Handy–Bessis bounds for the potential 5/r⁸ + 2r⁴ (four dimensions, ℓ = 1)

A particle in four dimensions has H = p² + V(r), with V = 5/r⁸ + 2r⁴ and ħ = 2m = 1. Its angular momentum is ℓ = 1. Bound the lowest level of this sector, E₀.

Bounds, including derived ones, are rounded outwards (lower ones down, upper ones up). Widths come from the printed numbers.

The reduced radial function u obeys −u″ + Uu = Eu, with U = 5r⁻⁸ + 3.75r⁻² + 2r⁴, and vanishes at the origin faster than any power. The lowest state has no node, so μₜ = ∫rᵗu dr are the moments of a positive measure. For a test function h, (H − E)h = R with
  R = −h″ + (2r⁴ + 3.75r⁻² + 5r⁻⁸ − E)h.
At E = E₀, ∫Ru dr = 0. Taking h = rᵗ for any integer t gives
  2μₜ₊₄ − Eμₜ − 0.25(2t + 3)(2t − 5)μₜ₋₂ + 5μₜ₋₈ = 0
With μ₀ = 1, in terms of E, μ₁, μ₋₁, μ₂, μ₋₂, μ₃, μ₋₃, μ₄, μ₋₄ and μ₅,
  μ₋₈ = 0.2E − 0.75μ₋₂ − 0.4μ₄
  μ₋₉ = 0.2Eμ₋₁ − 0.4μ₃ − 0.35μ₋₃
  μ₋₇ = 0.2Eμ₁ − 0.75μ₋₁ − 0.4μ₅
  μ₋₁₀ = −0.4μ₂ + 0.2Eμ₋₂ + 0.45μ₋₄

Their Hankel matrix must be positive, also when weighted by r. Where that fails, some h has R > 0, which the integral above forbids at E₀. At E = 13,
  h = r³ − 5.6r² + 10.6r − 7.64 + 1.9r⁻¹
  h″ = 6r − 11.2 + 3.8r⁻³
  R = 2r⁷ − 11.2r⁶ + 21.2r⁵ − 15.28r⁴ − 9.2r³ + 72.8r² − 140.05r + 89.52 + 15.05r⁻¹ − 28.65r⁻² + 3.325r⁻³ + 5r⁻⁵ − 28r⁻⁶ + 53r⁻⁷ − 38.2r⁻⁸ + 9.5r⁻⁹
R is positive for r > 0, with minimum 0.12 at r ≈ 1.23. As h > 0 too, the local energy E + R/h exceeds E, and E₀ > 13 (Barta).
At E = 18,
  h = r⁴ − 8.8r³ + 30.3r² − 51.5r + 45.188 − 19.7r⁻¹ + 3.4r⁻²
  h″ = 12r² − 52.8r + 60.6 − 39.4r⁻³ + 20.4r⁻⁴
  R = 2r⁸ − 17.6r⁷ + 60.6r⁶ − 103r⁵ + 72.376r⁴ + 119r³ − 546.85r² + 946.8r − 760.359 + 161.475r⁻¹ + 108.255r⁻² − 34.475r⁻³ − 2.65r⁻⁴ − 44r⁻⁵ + 151.5r⁻⁶ − 257.5r⁻⁷ + 225.94r⁻⁸ − 98.5r⁻⁹ + 17r⁻¹⁰
R is positive for r > 0, with minimum 0.0063 at r ≈ 1.02. Here h changes sign at r ≈ 0.710 and 2.08. Kept only where h < 0, so that hR < 0, the test function is a trial state of energy below E, so E₀ < 18.
The table has the best bounds found as more moments are used, each with an exactly checked h. Diagonalization guides the search for E. The interval's width is relative to the first excitation energy in this sector, E₁ − E₀ ≈ 16.8.

moments | matrix size | E₀ | width | seconds
r⁻⁷ to r⁵ | 7 | ≥ 7.8 | — | 0.04
r⁻⁸ to r⁶ | 8 | ≥ 7.8 | — | 0.06
r⁻⁹ to r⁷ | 9 | ≥ 14.2 | — | 0.06
r⁻¹¹ to r⁹ | 11 | [15.89, 17.3] | 0.084 | 0.1
r⁻¹³ to r¹¹ | 13 | [16.25, 16.377] | 0.0076 | 0.2
r⁻¹⁵ to r¹³ | 15 | [16.3492, 16.3590] | 5.8×10⁻⁴ | 0.2
r⁻¹⁷ to r¹⁵ | 17 | [16.35386, 16.3547] | 5.0×10⁻⁵ | 0.3
r⁻²¹ to r¹⁹ | 21 | [16.3540063, 16.3540119] | 3.3×10⁻⁷ | 0.6

With moments from r⁻¹¹ to r⁹: without the matrix weighted by r, only E₀ ≥ 8.2 is found.

E₀ is concave in the coefficient of r⁻⁸ in V, with slope ⟨r⁻⁸⟩. The same method gives E₀ ≥ 16.193805 at 4.6 and E₀ ≥ 16.505914 at 5.4. The chords to E₀ ≤ 16.3540119 at 5 put ⟨r⁻⁸⟩ in [0.379, 0.401], and diagonalization gives 0.390.

Let E* be the lowest level for ℓ = 2. With test functions h,
  R = −h″ + (2r⁴ + 8.75r⁻² + 5r⁻⁸ − E)h
  2μₜ₊₄ − Eμₜ − 0.25(2t + 5)(2t − 7)μₜ₋₂ + 5μₜ₋₈ = 0
  μ₋₈ = 0.2E − 1.75μ₋₂ − 0.4μ₄
  μ₋₉ = 0.2Eμ₋₁ − 0.4μ₃ − 1.35μ₋₃
  μ₋₇ = 0.2Eμ₁ − 1.75μ₋₁ − 0.4μ₅
At E = 16,
  h = r³ − 6r² + 12r − 8.87 + 2.2r⁻¹
  h″ = 6r − 12 + 4.4r⁻³
  R = 2r⁷ − 12r⁶ + 24r⁵ − 17.74r⁴ − 11.6r³ + 96r² − 189.25r + 101.42 + 69.8r⁻¹ − 77.6125r⁻² + 14.85r⁻³ + 5r⁻⁵ − 30r⁻⁶ + 60r⁻⁷ − 44.35r⁻⁸ + 11r⁻⁹
R is positive for r > 0, with minimum 0.036 at r ≈ 1.28. Also h > 0, so E* > 16.
At E = 22,
  h = r⁴ − 9r³ + 31.8r² − 55.6r + 50.25 − 22.55r⁻¹ + 4r⁻²
  h″ = 12r² − 54r + 63.6 − 45.1r⁻³ + 24r⁻⁴
  R = 2r⁸ − 18r⁷ + 63.6r⁶ − 111.2r⁵ + 78.5r⁴ + 152.9r³ − 694.85r² + 1198.45r − 890.85 + 9.6r⁻¹ + 351.6875r⁻² − 152.2125r⁻³ + 16r⁻⁴ − 45r⁻⁵ + 159r⁻⁶ − 278r⁻⁷ + 251.25r⁻⁸ − 112.75r⁻⁹ + 20r⁻¹⁰
R is positive for r > 0, with minimum 0.025 at r ≈ 1.80. Here h changes sign at r ≈ 0.755 and 2.12, so E* < 22.
Moments from r⁻²¹ to r¹⁹ put E* in [19.4422728, 19.4422813], and E* − E₀ in [3.0882609, 3.0882750].